Replacing the long-range repulsion in a C₁₂H₁₂ non-Kekulé diradical with one hexagon by a short-range lower bound

The molecule is C₁₂H₁₂, with the SMILES [CH2]C(=C)c1ccc(C=C)c([CH2])c1. Its 12 carbons, numbered in that order, have one π orbital each, and the 12 bonds are 1–2–3, 4–5–6–7–8–9, 10–11, 2–4, 4–12, 7–10 and 10–12. The Hamiltonian is H = −t Σ hᵢⱼ + U Σ nᵢ↑nᵢ↓ + Σ Vᵢⱼ(nᵢ − 1)(nⱼ − 1), where hᵢⱼ = Σσ (c†ᵢσ cⱼσ + h.c.) hops along a bond. Here t = 2.4 eV and U = 11.26 eV. The geometry is idealized as flat, with bonds of 1.4 Å, regular rings, radial bonds from the rings and 120° angles in the chains; 1–2–4–5 and 10–7–8–9 are trans. The last sum has each pair of atoms once. At r Å apart, Vᵢⱼ is Ohno's form U/√(1 + (Ur/14.4)²) rounded to 0.01 eV, which at the shortest distances gives 7.59 eV at 1.40 Å, 5.25 eV at 2.425 Å and 4.68 eV at 2.80 Å.

E₀ is the lowest energy of this finite Pariser–Parr–Pople model with 12 π electrons. How much of the repulsion can a short-range model keep, while staying below it as an operator?

Bounds are rounded outwards (lower ones down, upper ones up), and the uniform repulsion W is rounded down. Errors come from the printed numbers.

Up to one-body terms the repulsion is ½Σᵢⱼ Vᵢⱼnᵢnⱼ, with Vᵢᵢ = U. Some of its rows are:
atom 1: 11.26, 7.59, 5.25, 5.25, 3.67, 2.87, 2.77, 2.20, 1.92, 3.28, 2.77, 4.68
atom 2: 7.59, 11.26, 7.59, 7.59, 5.25, 3.67, 3.28, 2.51, 2.20, 3.67, 2.87, 5.25
atom 3: 5.25, 7.59, 11.26, 5.25, 4.68, 3.28, 2.77, 2.20, 2.02, 2.87, 2.31, 3.67
atom 4: 5.25, 7.59, 5.25, 11.26, 7.59, 5.25, 4.68, 3.28, 2.77, 5.25, 3.67, 7.59
atom 5: 3.67, 5.25, 4.68, 7.59, 11.26, 7.59, 5.25, 3.67, 3.28, 4.68, 3.28, 5.25
atom 6: 2.87, 3.67, 3.28, 5.25, 7.59, 11.26, 7.59, 5.25, 4.68, 5.25, 3.67, 4.68

Put xᵢ = nᵢ − 1, so that Σxᵢ = 0; all eigenvalues below are on such neutral vectors. If V − W is positive semidefinite on them, dropping ½x·(V − W)x can only lower the energy. This is Onsager's argument, and it leaves the repulsion W and a one-body potential. The simpler model's ground state, tried in the full H, also gives an upper bound. A uniform on-site W can be as large as V's least eigenvalue, 1.627 eV, whose charge pattern is (0.11, −0.27, 0.10, 0.43, −0.31, 0.30, −0.44, 0.20, −0.08, 0.41, −0.12, −0.33). With W = 1.62 eV, the dropped term's mean in H's numerical ground state is spread over V's eigenvectors as follows.

eigenvalue v | ⟨x²⟩ along it | ½(v − 1.62)⟨x²⟩
1.627 | 0.7904 | 0.003
2.021 | 0.5973 | 0.120
2.687 | 0.5635 | 0.301
2.920 | 0.5703 | 0.371
3.863 | 0.4989 | 0.560
5.087 | 0.3159 | 0.548
5.858 | 0.2551 | 0.541
6.558 | 0.2229 | 0.550
10.664 | 0.1219 | 0.551
12.039 | 0.1052 | 0.548
20.243 | 0.0551 | 0.513

A small semidefinite program then chooses, for each of three ranges, a W that is positive semidefinite on neutral vectors and makes that mean nearly least, and V − W ⪰ 0 is checked exactly after rounding. The longest-ranged W is not shown. The table has each entry where some W isn't 0.

atom or pair | V | W on-site | W up to one bond
1 | 11.26 | 4.56 | 5.89
2 | 11.26 | 0.32 | 3.52
3 | 11.26 | 4.80 | 4.31
4 | 11.26 | 0.63 | 4.17
5 | 11.26 | 2.36 | 5.01
6 | 11.26 | 1.33 | 4.49
7 | 11.26 | 1.71 | 4.17
8 | 11.26 | 0.51 | 4.98
9 | 11.26 | 5.21 | 6.93
10 | 11.26 | 0.07 | 4.42
11 | 11.26 | 5.53 | 5.49
12 | 11.26 | 3.08 | 3.71
1–2 | 7.59 | 0 | 1.47
2–3 | 7.59 | 0 | 0.72
2–4 | 7.59 | 0 | 1.17
4–5 | 7.59 | 0 | 1.64
4–12 | 7.59 | 0 | 1.12
5–6 | 7.59 | 0 | 1.91
6–7 | 7.59 | 0 | 1.22
7–8 | 7.59 | 0 | 1.35
7–10 | 7.59 | 0 | 1.53
8–9 | 7.59 | 0 | 2.70
10–11 | 7.59 | 0 | 1.83
10–12 | 7.59 | 0 | 1.45

Each interacting model's energy is certified by Barta's inequality in Lieb's cone of spin-reflection-positive states, in about 10 s. The best determinant found, which breaks spin symmetry with |n↑ − n↓| up to 0.73, gives −23.430 eV, which is 1.393 eV above the last row's upper bound. Errors are measured from that bound, as shares of this correlation energy.

W | largest eigenvalue of V − W | dropped term's mean in H's state | Σ⟨nᵢ↑nᵢ↓⟩ in the simpler model | E₀ ≥ | E₀ ≤ | lower bound's error
none (Hartree) | 20.24 | 7.922 | degenerate | −34.550 | – | 698%
uniform on-site | 18.62 | 4.606 | 2.48 | −30.273 | −23.729 | 391%
on-site | 18.00 | 3.599 | 2.29 | −28.979 | −24.122 | 298%
up to one bond | 13.13 | 1.508 | 2.18 | −26.449 | −24.686 | 117%
up to two bonds | 10.51 | 0.912 | 2.13 | −25.809 | −24.734 | 71%
all of V | 0.00 | 0.000 | 2.05 | −24.824 | −24.823 | –

Cutting V off in the fluctuations x, while keeping the one-body potential, isn't safe. Taking U alone or U and the bonds' Vᵢⱼ as W leaves least eigenvalues of −9.63 and −11.19 eV in V − W, and gives energies of about −14.321 and −33.324 eV, the first of which is above E₀.